Sums of squares for the gap of a 5-state chain with a matrix-product ground state

On an infinite chain with the states |0⟩, |1⟩, |2⟩, |3⟩, |4⟩, Ω has amplitudes ⋯A(s₁)A(s₂)⋯, where
A(0) = [[0,1,0], [0,0,0], [0,0,1]]
A(1) = [[0,0,1], [0,0,0], [−1,−2,0]]
A(2) = [[1,1,0], [2,0,0], [0,0,0]]
A(3) = [[0,0,0], [0,0,1], [−1,0,0]]
A(4) = [[0,1,0], [0,1,0], [0,0,0]]
In H = Σhᵢ, each h projects 2 adjacent sites on the kernel of their density matrix in Ω. Bound the bulk gap Δ.

All bounds are rounded outwards (lower ones down, upper ones up). The percentage width comes from the printed bounds.

The entries of A(s₁)A(s₂) give the 2-site states that occur in Ω:
(1,1): 2|02⟩ − |11⟩ − |13⟩ + 3|22⟩ + 2|42⟩
(1,2): |04⟩ − 2|11⟩ + |20⟩ + |22⟩ + 2|24⟩ + |44⟩
(1,3): |03⟩ + |10⟩ + |21⟩ + |23⟩ + |43⟩
(2,1): 2|22⟩ − |31⟩ − |33⟩ + 2|42⟩
(2,2): 2|20⟩ + 2|22⟩ + 2|24⟩ − 2|31⟩ + |44⟩
(2,3): 2|21⟩ + |30⟩ + |43⟩
(3,1): −|01⟩ − |03⟩ − 5|12⟩ − |32⟩
(3,2): −2|01⟩ − |10⟩ − |12⟩ − 3|14⟩ − |30⟩ − |32⟩ − |34⟩
(3,3): |00⟩ − |11⟩ − 2|13⟩ − |31⟩
They span 9 of 25 dimensions. Products of length 2 span all 3×3 matrices and 3 sites have exactly 9 zero-energy states. So on any longer stretch those differ only by their end indices, and Ω is the infinite chain's only one. The range of h, split into the parts P that it does not mix, is the orthogonal complement, spanned by these vectors:
P₁: |40⟩
P₂: |41⟩
P₃: |04⟩ + |20⟩ − |24⟩; |00⟩ − |04⟩ + |20⟩ + |31⟩ − |33⟩; |11⟩ − |13⟩ + |24⟩ + |31⟩ − |33⟩; |24⟩ − 2|44⟩; |02⟩ − 2|33⟩ − |42⟩; |00⟩ + |02⟩ + |04⟩ + |11⟩ − |22⟩ + |24⟩ + |42⟩; 2|00⟩ + |13⟩ − |20⟩ + |22⟩ − |42⟩
P₄: |01⟩ − |32⟩ − |34⟩; |10⟩ − |23⟩ − |34⟩; |01⟩ − |03⟩ + |10⟩ − |14⟩; |03⟩ + |30⟩ − |32⟩ − |43⟩; |21⟩ − |30⟩ + |34⟩ − |43⟩; |23⟩ + |30⟩ − |34⟩ − |43⟩; 2|01⟩ + |03⟩ − |10⟩ − |12⟩ − |14⟩ + 2|32⟩ − |34⟩

The transfer map E(X) = ΣA(s)XA(s)ᵀ is [[1,1,1,3,1], [2,0,2,1,0], [2,2,0,1,0], [4,0,0,1,1], [2,2,2,4,1]] on X₁₁,X₁₂,X₂₁,X₂₂,X₃₃ and [[0,1,−1,−2], [0,0,−1,0], [−1,−2,0,1], [−1,0,0,0]] on X₁₃,X₂₃,X₃₁,X₃₂. From (x + 2)(x² + x − 1)(x² − x − 3)(x⁴ − 5x³ − 13x² + 13x − 2) = 0 its top eigenvalue is λ = 6.665, with left eigenvector L = [[1,0.3576,0], [0.3576,0.8916,0], [0,0,0.3339]] and right R = [[1,0.6364,0], [0.6364,0.9685,0], [0,0,1.486]]. The next in modulus is −2.48, so the correlation length is 1.01.

One site has density matrix [[0.078,0,0.110,0,0.070], [0,0.211,0,0.069,0], [0.110,0,0.488,0,0.201], [0,0.069,0,0.088,0], [0.070,0,0.201,0,0.135]]. A single mode Σₓe^(ikx)(Oₓ − ⟨O⟩)Ω is orthogonal to Ω, so Δ is at most its energy f/S, where f and S are the Fourier sums over all x of ⟨O₀†HOₓ⟩ and of the connected Cₓ = ⟨O₀†Oₓ⟩. Cₓ and S come from unrounded values. The 9 best distinct bounds from the |s⟩⟨t|, with k the best multiple of π/2 or π/3 for each O:
O | ⟨O⟩ | C₀, C₁, C₂ | f | k | S | Δ ≤
|1⟩⟨0| | 0 | 0.0781, 0.00687, 0.00488 | 0.05114 − 0.0003261 cos k | 0 | 0.1053 | 0.483
|1⟩⟨1| | 0.211 | 0.167, 0.0187, −0.00242 | 0.14417 + 0.012734 cos k | 0 | 0.19786 | 0.794
|1⟩⟨2| | 0 | 0.488, 0, 0.0345 | 0.3706 − 0.02709 cos k | 0 | 0.5728 | 0.600
|1⟩⟨4| | 0 | 0.135, 0, 0.00419 | 0.09740 − 0.006434 cos k | 0 | 0.1455 | 0.626
|2⟩⟨0| | 0.110 | 0.0660, 0.00540, 0.00225 | 0.0659 + 0.0122 cos k | π | 0.0617 | 0.871
|2⟩⟨1| | 0 | 0.211, 0, 0.0345 | 0.1677 − 0.02099 cos k | 0 | 0.2965 | 0.495
|2⟩⟨2| | 0.488 | 0.250, 0.0395, 0.00946 | 0.16807 + 0.059762 cos k | π | 0.19243 | 0.563
|2⟩⟨3| | 0 | 0.0884, 0, 0.0152 | 0.0516 + 0.00246 cos k | π | 0.118 | 0.417
|2⟩⟨4| | 0.201 | 0.0942, 0.0127, 0.00777 | 0.0704 + 0.0150 cos k | 0 | 0.135 | 0.633
Optimizing a plane wave of one tensor B that replaces the A's on 1, 2, 3 sites (36, 180, 900 parameters, 8 s) gives Δ ≤ 0.150, 0.140, 0.139 at k = 0.

Lower bounds. Let εₘ be the least nonzero level of m consecutive terms with open ends. Terms more than 1 apart commute, so their products are ≥ 0, and ‖h‖ ≤ 1. Squaring the block and adding its translates, as Knabe did, then gives Δ ≥ (mεₘ − 1)/(m − 1), which no length below makes positive. More flexibly, a semidefinite program makes Σᵢⱼhᵢhⱼ/(m − |i − j|) − γΣhᵢ/m + Y⊗1 − 1⊗Y ≥ 0 on the block, where Y acts on the excited states of m − 1 terms, within each class of strings that they connect. Over all translates Y cancels and only distant products are missing, so H² ≥ γH and Δ ≥ γ.
m | largest matrix | εₘ ≥ | unknowns in Y | γ | seconds
2 | 63 | 0.1161 | 58 | fails (≈ −0.42) | 0.1
3 | 313 | 0.1310 | 3422 | 0.120 | 19

What mattered at m = 3. Each version of that inequality is limited by a worst block state (uncertified), whose products at distance 0, 1, … add up to about the best γ, in units of its energy. With Y = 0 it has 44, 52, 4% of its energy on successive terms, whereas Y forces equal shares.
version | % of its energy in the leading parts of h | products by distance | γ
Y = 0 | P₄: 61, P₃: 28, P₂: 9, P₁: 2 | 1.000, −1.310, 0.044 | none
no products beyond distance 1 | P₄: 59, P₃: 36, P₂: 3, P₁: 2 | 1.000, −1.093 | none
full | P₄: 62, P₃: 27, P₂: 8, P₁: 3 | 1.000, −0.935, 0.055 | 0.120
The best trial state puts 3, 11, 25, 61% of its energy in P₁, P₂, P₃, P₄.

So 0.120 ≤ Δ ≤ 0.139, a width of 14% of the upper bound. A ring of 6 sites has gap 0.138 (uncertified).